Choosing moments to bound the energy of the cation of 2,1,3-benzothiadiazole in the Hubbard model

The neutral parent is C₆H₄N₂S, with the SMILES c1ccc2nsnc2c1. Its nine heavy atoms, numbered in that order, have one π orbital each, and the 10 bonds are 1–2–…–9, 1–9 and 4–8. The Hamiltonian is H = −t Σ hᵢⱼ + Σ εᵢnᵢ + U Σ nᵢ↑nᵢ↓, where hᵢⱼ = Σσ (c†ᵢσ cⱼσ + h.c.) hops along a bond. Here t = 1 and U = 4, so energies are in units of t. The site energy εᵢ is −0.5 on nitrogens 5 and 7, −3 on sulfur 6, and 0 elsewhere.

E₀ is the lowest energy of this finite lattice model with nine π electrons. Which of 12 families of constraints raise a lower bound on it most cheaply?

Bounds are rounded outwards (lower ones down, upper ones up), and in the table of candidates, shares between 1.5% and 2% are rounded down. Unless stated otherwise, gaps and percentages come from the printed numbers.

The Hückel levels are −3.714, −2.101, −1.326, −1.226, −0.566, 0.351, 1.190, 1.238 and 2.154, so nine free electrons leave an open shell, with one in the orbital at −0.566, at a total of −17.30. With the interaction, the best determinant found gives E₀ ≤ −8.741, and a Lanczos vector of spin 1/2 over 15,876 determinants gives E₀ ≤ −9.968. Their difference, 1.227, serves as the correlation energy.

A ground state chosen with total Sᶻ = ½ makes the matrix ⟨A†B⟩ positive semidefinite for A, B in any list of operators, and has ⟨A†(Σnᵢ − 9)⟩ = ⟨A†(Sᶻ − ½)⟩ = 0, so the least ⟨H⟩ under these conditions is a lower bound. The first list has 1, cᵢσ, nᵢ, nᵢ↑nᵢ↓, cᵢ↑cᵢ↓, the spins Sᵢ and their adjoints. Averaging over the symmetry (1↔2, 3↔9, 4↔8, 5↔7) leaves 263 unknown moments, and the bound is −15.838. No state has the optimal moments found. They make atom 6 empty, single and double with probabilities p₀ = 0.000, p₁ = 1.000 and p₂ = 0.000, for which Cauchy–Schwarz limits √(⟨h₅₆⟩² + ⟨h₆₇⟩²) to √(8p₁)(√p₀ + √p₂) = 0.00, yet they have √(1.320² + 1.320²) = 1.87.

At atom 4 the equations of motion are
  [c₄↑, H] = −c₃↑ − c₅↑ − c₈↑ + 4n₄↓c₄↑,
  [n₄↓c₄↑, H] = 4n₄↓c₄↑ − (n₄↓c₃↑ − S⁻₄c₃↓ + c†₃↓c₄↑c₄↓) − (n₄↓c₅↑ − S⁻₄c₅↓ + c†₅↓c₄↑c₄↓) − (n₄↓c₈↑ − S⁻₄c₈↓ + c†₈↓c₄↑c₄↓).
They suggest some of these 12 candidates, each taken together with adjoints, spin-rotated images and i ↔ j:
- Hubbard operators: nᵢ↓cᵢ↑ on the 9 atoms
- spin-flip hops: c†ᵢ↑cⱼ↓ on the 10 bonds
- singlet pairs: cᵢ↑cⱼ↓ − cᵢ↓cⱼ↑ on the 10 bonds
- spin-dressed electrons: Sᶻᵢcⱼ↑ + S⁻ᵢcⱼ↓ on the 10 bonds
- charge-dressed electrons: nᵢcⱼ↑ on the 10 bonds
- pair-dressed holes: c†ⱼ↓cᵢ↑cᵢ↓ on the 10 bonds
- spin twists: Sᵢ×Sⱼ on the 10 bonds
- spin-dressed Hubbard operators: Sᶻᵢ(nⱼ↓ − ½)cⱼ↑ + S⁻ᵢ(nⱼ↑ − ½)cⱼ↓ on the 10 bonds
- distant spin dressings: Sᶻᵢcₖ↑ + S⁻ᵢcₖ↓ on the 13 pairs i, k two bonds apart
- distant pairs: cᵢσ cₖσ′ on the 13 pairs i, k two bonds apart
- two-site density matrices: ρ ⪰ 0 on the 10 bonds
- three-site density matrices: ρ ⪰ 0 on the 13 connected triples

Each round tries every candidate left. The table gives the share of the remaining gap that it closes, and in brackets the moments that it adds. Of those that close at least 2% and a third of the round's largest share, the best per added moment is kept. A row ends when its family is kept, and too large means over 3500 moments. Nothing tried in round 6 reaches 2%, so we stop there. Figures for sets whose bounds aren't printed use unrounded values.

candidate | round 1 | round 2 | round 3 | round 4 | round 5 | round 6
Hubbard operators | 84% (112) | 74% (80)
spin-flip hops | 1.6% (335) | 20% (315) | 0.1% (315) | 4% (289) | 2% (289) | 0.2% (244)
singlet pairs | 49% (71) | 32% (61) | 0.1% (61) | <0.1% (61) | 0% (61) | 0% (61)
spin-dressed electrons | <0.1% (367) | 36% (335) | 49% (475)
charge-dressed electrons | 54% (348) | 30% (316) | 15% (456) | 10% (737) | 7% (1019) | too large
pair-dressed holes | 46% (323) | 21% (303) | 9% (443) | 8% (737) | 8% (1006) | too large
spin twists | 0% (91) | 18% (91) | 0% (91) | 4% (84) | 2% (77) | 0.1% (62)
spin-dressed Hubbard operators | 0.1% (400) | 13% (368) | 17% (475) | 29% (711)
distant spin dressings | <0.1% (548) | 18% (548) | 23% (678) | 32% (1120) | 40% (1461)
distant pairs | 4% (363) | 10% (363) | 0% (337) | 4% (337) | 1.8% (337) | 0% (296)
two-site density matrices | 39% (32)
three-site density matrices | 75% (1158) | 59% (1126) | 28% (1086) | 20% (921) | 19% (776) | too large

round | added | moments | largest block | seconds for the kept set | E₀ ≥ | gap/correlation energy
1 | two-site density matrices | 295 | 14 | 0.2 | −13.557 | 293%
2 | Hubbard operators | 375 | 14 | 0.4 | −10.897 | 76%
3 | spin-dressed electrons | 850 | 20 | 1.1 | −10.440 | 38%
4 | spin-dressed Hubbard operators | 1561 | 30 | 4.3 | −10.304 | 27%
5 | distant spin dressings | 3022 | 43 | 22 | −10.171 | 17%

The spin-dressed electrons work together with the two-site density matrices: they raise the bound by 0.002 in round 1, but by 1.284 in round 2. Once the Hubbard operators are in, the gain from three-site density matrices falls from 2.130 to 0.258. Leaving one family out of the final set multiplies its gap by 1.07 (two-site density matrices), 8.4 (Hubbard operators), 2.3 (spin-dressed electrons), 1.58 (spin-dressed Hubbard operators) and 1.66 (distant spin dressings).

Here are some uncertified moments of the optima found, beside the symmetry-averaged trial state's. Some spin correlations are left out.

moment | round 1 | round 2 | round 5 | trial state
⟨n₁⟩ | 1.000 | 0.957 | 0.961 | 0.965
⟨n₃⟩ | 0.993 | 0.953 | 0.942 | 0.948
⟨n₄⟩ | 0.993 | 0.942 | 0.948 | 0.961
⟨n₅⟩ | 0.923 | 0.949 | 0.943 | 0.921
⟨n₆⟩ | 1.183 | 1.397 | 1.413 | 1.409
⟨n₁↑n₁↓⟩ | 0.065 | 0.079 | 0.094 | 0.101
⟨n₃↑n₃↓⟩ | 0.059 | 0.071 | 0.087 | 0.095
⟨n₄↑n₄↓⟩ | 0.055 | 0.089 | 0.112 | 0.124
⟨n₅↑n₅↓⟩ | 0.041 | 0.076 | 0.086 | 0.078
⟨n₆↑n₆↓⟩ | 0.217 | 0.416 | 0.436 | 0.435
⟨h₁₂⟩ | 1.317 | 1.066 | 1.051 | 1.075
⟨h₁₉⟩ | 1.256 | 1.053 | 1.041 | 1.034
⟨h₃₄⟩ | 1.194 | 0.962 | 0.995 | 1.009
⟨h₄₅⟩ | 0.989 | 0.937 | 0.900 | 0.836
⟨h₄₈⟩ | 1.081 | 0.854 | 0.832 | 0.894
⟨h₅₆⟩ | 1.218 | 1.058 | 1.003 | 1.008
⟨S₁·S₂⟩ | – | – | −0.328 | −0.319
⟨S₁·S₉⟩ | – | – | −0.316 | −0.291
⟨S₃·S₄⟩ | – | – | −0.270 | −0.262
⟨S₄·S₅⟩ | – | – | −0.208 | −0.160
⟨S₄·S₈⟩ | – | – | −0.160 | −0.188
⟨S₅·S₆⟩ | – | – | −0.226 | −0.222

With the multipliers checked in interval arithmetic, the families kept give −10.171 ≤ E₀ ≤ −9.968.